Ground state of 18 particles with the inverse-cube repulsion 1/r³ in a 3D harmonic trap

18 identical classical particles move in 3 dimensions, each with the energy U = ρ²/2 at distance ρ from the centre. Each of the 153 pairs adds v = 1/r³, with r the straight-line distance. Enclose the lowest energy E₀ over all configurations.

Bounds are rounded outwards (lower ones down, upper ones up). Gaps come from the printed bounds.

The tangent in r² at r = 2.23 gives v ≥ 0.22543 − 0.0272r² (rounded outwards). As Σ_pairs r² ≤ 18 Σρ², each particle is left with U − 0.4896ρ² ≥ 0, and E₀ ≥ 34.4.

The best of 600 numerical descents (point group C2v), with its particles grouped by ρ, and with distances and energies from the unrounded positions:
particles | ρ | nearest r | ΣU | Σv within
1 | 0.0003 | 1.766 | 4×10⁻⁸ | 0
17 | 1.77 to 1.8 | 1.51 to 1.55 | 27.045 | 15.034
Pairs between rows add 2.996. The total, verified and rounded up, gives E₀ ≤ 45.08.

Let K(x, x′) = Σ_m K_m(ρ, ρ′) P_m(cos γ), with Legendre polynomials of the angle γ at the centre. If each K_m is a positive semidefinite form in a few functions of ρ, then Σ_ij K, with i = j included, is a sum of squares. Subtracting it and sharing the one-body terms among the pairs gives E₀ ≥ 153 min [v − 2K(x, x′) + W(x) + W(x′)] with W = [U − K(x, x)]/17. With functions adapted to the trial configuration above, a semidefinite program picks K at sampled positions, and the minimum is then bounded rigorously on small cells, and far out by the growth of U. Its dual, the relaxed optimum, is a pair distribution that no configuration need have. The table gives its (uncertified) particle count and mean ρ in zones cut midway between the rows above. Gaps are relative to 18a|v′(a)| = 15.7, with a = 1.51 the median nearest distance.
functions for m = 0, 1, … | relaxed optimum | lower bound | gap | seconds
3 1 1 | 1.24 at 0.29, 16.76 at 1.57 | 37.60 | 48% | 5.3
4 2 1 1 1 | 0.12 at 0.51, 17.88 at 1.59 | 41.59 | 22% | 5.8
4 3 2 2 1 1 1 | 1.15 at 0.12, 16.85 at 1.76 | 44.44 | 4.1% | 6.2
5 4 3 3 2 2 1 1 1 | 1.03 at 0.03, 16.97 at 1.78 | 44.86 | 1.4% | 7.4
6 4 4 3 3 2 2 2 1 1 1 0 1 | 1.03 at 0.06, 16.97 at 1.78 | 44.88 | 1.3% | 9.3

A harmonic costs nothing on a thin shell where its own sum vanishes. On the trial's largest row, the unrounded angles give Σ_ij P_m(cos γ) = 4×10⁻⁷, 0.03, 0.01, 0.09, 1.79, 3.33, 64.78, 33.89, 0.11, 13.91, 3.78, 5.73 for m = 1 to 12. Of the best kernel's gap of 0.20 (with shares from unrounded values), 39% is the trial's Σ_ij K, led by m = 5 (24%) and m = 6 (9%). Passing from sampled positions to whole cells loses 9%, and the rest is pairs above the minimum.

The number n of particles with ρ < 0.875 is 1 in the trial and 1.03 in the best kernel's relaxed optimum. Once n is fixed, pairs with two, one or no particles there can have separate minima. For n = 1 a new kernel gives 17 × 0.29122 + 136 × 0.29353 ≥ 44.87. One more kernel is made for n = 0 and one for n = 2 to 18 together (29 s in all), and each n takes the best bound from any kernel, the earlier ones included:
n | E, at least
0 | 45.19
1 | 44.88
2 | 44.98
3 | 45.16
4 to 18 | 45.34
Bounds above 45.08 rule out all but n = 1 and 2 for a ground state. In all, 44.88 ≤ E₀ ≤ 45.08, a gap of 1.3% against the tangent's 68%.